Ground-state phase diagram of the lattice gas on the breathing pyrochlore lattice

The infinite breathing pyrochlore lattice has sites (0,0,0), (2,2,0), (2,0,2), (0,2,2), repeated with periods (5,5,0), (5,0,5) and (0,5,5), with metric R² = x² + y² + z². Each site has an occupation n = 0 or 1, and H = Σ V nᵢnⱼ + Σ W nᵢnⱼnₖ − Σ μ nᵢ, counting each pair once, with couplings labelled by symmetry class. W acts on every image of the equilateral triangle (0,0,0), (2,2,0), (2,0,2) (1 per site).

class | R² | example | pairs per site
1 | 8 | (0,0,0) to (2,2,0) | 3/2
2 | 18 | (−3,−3,0) to (0,0,0) | 3/2

Bound the ground-state energy per site, E₀, for all real V₁, V₂, W and μ.

With spatial averages θ = ⟨n⟩, P = ⟨nᵢnⱼ⟩ and T = ⟨nᵢnⱼnₖ⟩, the energy per site is E = −μθ + (3/2)V₁P₁ + (3/2)V₂P₂ + WT. An inequality that holds in every state of a small cluster can be averaged over all the cluster's symmetry images. That makes it a linear constraint on these moments in any configuration, periodic or not. Below, a, b, c, … are the values on a cluster's sites, in order, and brackets give the classes of their pairs.

On the pair a (−3,−3,0), b (0,0,0) [in class 2], L₁ = ⟨a(1−b)⟩ = θ − P₂ ≥ 0.
On the sites of L₁, L₂ = ⟨(1−a)(1−b)⟩ = 1 − 2θ + P₂ ≥ 0.
On the equilateral triangle a (0,0,0), b (2,2,0), c (2,0,2) [all pairs in class 1; abc in T], ⟨ab(1−c) + ac(1−b) + bc(1−a)⟩ = 3P₁ − 3T, so L₃ = P₁ − T ≥ 0.
On the sites of L₃, ⟨a(1−b)(1−c) + b(1−a)(1−c) + c(1−a)(1−b)⟩ = 3θ − 6P₁ + 3T, so L₄ = θ − 2P₁ + T ≥ 0.
On the sites of L₃, L₅ = ⟨(1−a)(1−b)(1−c)⟩ = 1 − 3θ + 3P₁ − T ≥ 0.
On the regular tetrahedron a (0,0,0), b (2,2,0), c (2,0,2), d (0,2,2), add these lines, whose means follow the arrows:
  a + b + c + d → 4θ
  −2(ab + ac + ad + bc + bd + cd) → −12P₁
  3(abc + abd + acd + bcd) → 12T
Over 2⁴ states the least sum is 0, so L₆ = θ − 3P₁ + 3T ≥ 0.
On the regular tetrahedron a (0,−3,−3), b (−3,0,−3), c (−3,−3,0), d (0,0,0) [all pairs in class 2], the integer N = a+b+c+d has ⟨N⟩ = 4θ and ⟨N²⟩ = 4θ + 12P₂, so (N−1)(N−2) ≥ 0 gives L₇ = 1 − 4θ + 6P₂ ≥ 0.
On the sites of L₆, add:
  −4(a + b + c + d) → −16θ
  4(ab + ac + ad + bc + bd + cd) → 24P₁
  −3(abc + abd + acd + bcd) → −12T
Over 2⁴ states the least sum is −4, so L₈ = 1 − 4θ + 6P₁ − 3T ≥ 0.
On the sites of L₇, N = a+b+c+d has ⟨N⟩ = 4θ and ⟨N²⟩ = 4θ + 12P₂, so (N−2)(N−3) ≥ 0 gives L₉ = 3 − 8θ + 6P₂ ≥ 0.

These, with the obvious P₂ ≥ 0 and T ≥ 0, enclose a polytope with 17 vertices. As E is linear, its least value at a vertex bounds E₀ from below.

vertex | k with Lₖ = 0 | θ | P₁ | P₂ | T | E
I | 1, 2, 3, 4, 5, 8 | 1 | 1 | 1 | 1 | (3V₁ + 3V₂ + 2W − 2μ)/2
II | 2, 4, 5, 6, 9 | 3/4 | 1/2 | 1/2 | 1/4 | (3V₁ + 3V₂ + W − 3μ)/4
III | 5, 6, 7, 8, 9 | 1/2 | 1/6 | 1/6 | 0 | (V₁ + V₂ − 2μ)/4
IV | 3, 7, 8 | 1/4 | 0 | 0 | 0 | −μ/4
V | 1, 3, 4, 6 | 0 | 0 | 0 | 0 | 0
VI | 2, 5, 8, 9 | 3/4 | 7/12 | 1/2 | 1/2 | (7V₁ + 6V₂ + 4W − 6μ)/8
VII | 3, 4, 7, 9 | 1/2 | 1/2 | 1/6 | 1/2 | (3V₁ + V₂ + 2W − 2μ)/4
VIII | 1, 5, 6, 8 | 1/2 | 1/6 | 1/2 | 0 | (V₁ + 3V₂ − 2μ)/4
IX | 6, 7 | 1/4 | 1/12 | 0 | 0 | (V₁ − 2μ)/8
X | 2, 3, 8, 9 | 3/4 | 2/3 | 1/2 | 2/3 | (12V₁ + 9V₂ + 8W − 9μ)/12
XI | 3, 7, 8, 9 | 1/2 | 1/3 | 1/6 | 1/3 | (6V₁ + 3V₂ + 4W − 6μ)/12
XII | 4, 6, 7, 9 | 1/2 | 1/3 | 1/6 | 1/6 | (6V₁ + 3V₂ + 2W − 6μ)/12
XIII | 4, 6, 7 | 1/4 | 1/6 | 0 | 1/12 | (3V₁ + W − 3μ)/12
XIV | 2, 3, 4, 9 | 3/4 | 3/4 | 1/2 | 3/4 | (9V₁ + 6V₂ + 6W − 6μ)/8
XV | 1, 4, 5, 6 | 3/4 | 1/2 | 3/4 | 1/4 | (6V₁ + 9V₂ + 2W − 6μ)/8
XVI | 3, 4, 7 | 1/4 | 1/4 | 0 | 1/4 | (3V₁ + 2W − 2μ)/8
XVII | 1, 3, 8 | 1/4 | 0 | 1/4 | 0 | (3V₂ − 2μ)/8

Periodic structures realize these:
I: the full lattice.
II: vacancies only where x − z ≡ 3 mod 5 (4-site cell, space group R3m).
III: particles only where y ≡ 0 mod 5 (4-site cell, space group Imm2).
IV: particles only where x + y ≡ 4 mod 5 (4-site cell, space group R3m).
V: the empty lattice.
VI: vacancies only where 2x + y ≡ 0, 6 mod 10 (8-site cell, space group C2).
VII: particles only where y ≡ 0 mod 2 (8-site cell, space group P-4m2).
VIII: particles only where y ≡ 0, 7 mod 10 (8-site cell, space group P-4m2).
IX: particles only where 2x + y ≡ 0, 2 mod 10 (8-site cell, space group C2).
X: vacancies only where 2x + z ≡ 1, 12, 14 mod 15 (12-site cell, space group Cm).
XI: particles only where 3x + z ≡ 0, 1, 2, 6, 8, 13 mod 15 (12-site cell, space group C2).
XII: particles only where 3x + z ≡ 0, 1, 2, 3, 8, 10 mod 15 (12-site cell, space group C2).
XIII: particles only where 2x + z ≡ 0, 2, 4 mod 15 (12-site cell, space group Cm).
XIV: vacancies only at (0,0,0), (2,2,0), (2,0,2), (0,2,2), with periods (10,0,0), (0,10,0), (0,0,10) (16-site cell, space group P-43m).
XV: vacancies only at (0,−3,−3), (−3,0,−3), (−3,−3,0), (0,0,0), with periods (10,0,0), (0,10,0), (0,0,10) (16-site cell, space group P-43m).
XVI: particles only at (0,0,0), (2,2,0), (2,0,2), (0,2,2), with periods (10,0,0), (0,10,0), (0,0,10) (16-site cell, space group P-43m).
XVII: particles only at (0,−3,−3), (−3,0,−3), (−3,−3,0), (0,0,0), with periods (10,0,0), (0,10,0), (0,0,10) (16-site cell, space group P-43m).

As all 17 are realized, the bound is always exact. A realized vertex is a ground state wherever no adjacent vertex (in brackets) is lower, for example:
XV: 6V₁ + 3V₂ + 6W ≥ 2μ (I), V₂ ≤ 0 (II), 6μ ≥ 6V₁ + 9V₂ + 2W (V), 2μ ≥ 4V₁ + 3V₂ + 2W (VIII).
XVI: 3V₁ + 2W ≤ 0 (IV), 2μ ≥ 3V₁ + 2W (V), 3V₁ + 2V₂ + 2W ≥ 2μ (VII), 3V₁ + 4W ≤ 0 (XIII).
XVII: 12V₁ + 9V₂ + 8W ≥ 6μ (I), V₂ ≤ 0 (IV), 2μ ≥ 3V₂ (V), 2V₁ + 3V₂ ≥ 2μ (VIII).

The last table starts from the box in which each moment has its own range, and admits the Lₖ by cluster size. It counts the region's vertices and those that a structure realizes. The searches whose results were kept took 0.06 s, with candidate clusters and inequalities already listed.

inequalities | vertices | realized | relative volume
none | 16 | 2 | 259
up to 2 sites | 12 | 2 | 64.8
up to 3 sites | 10 | 2 | 1.75
up to 4 sites | 17 | 17 | 1.00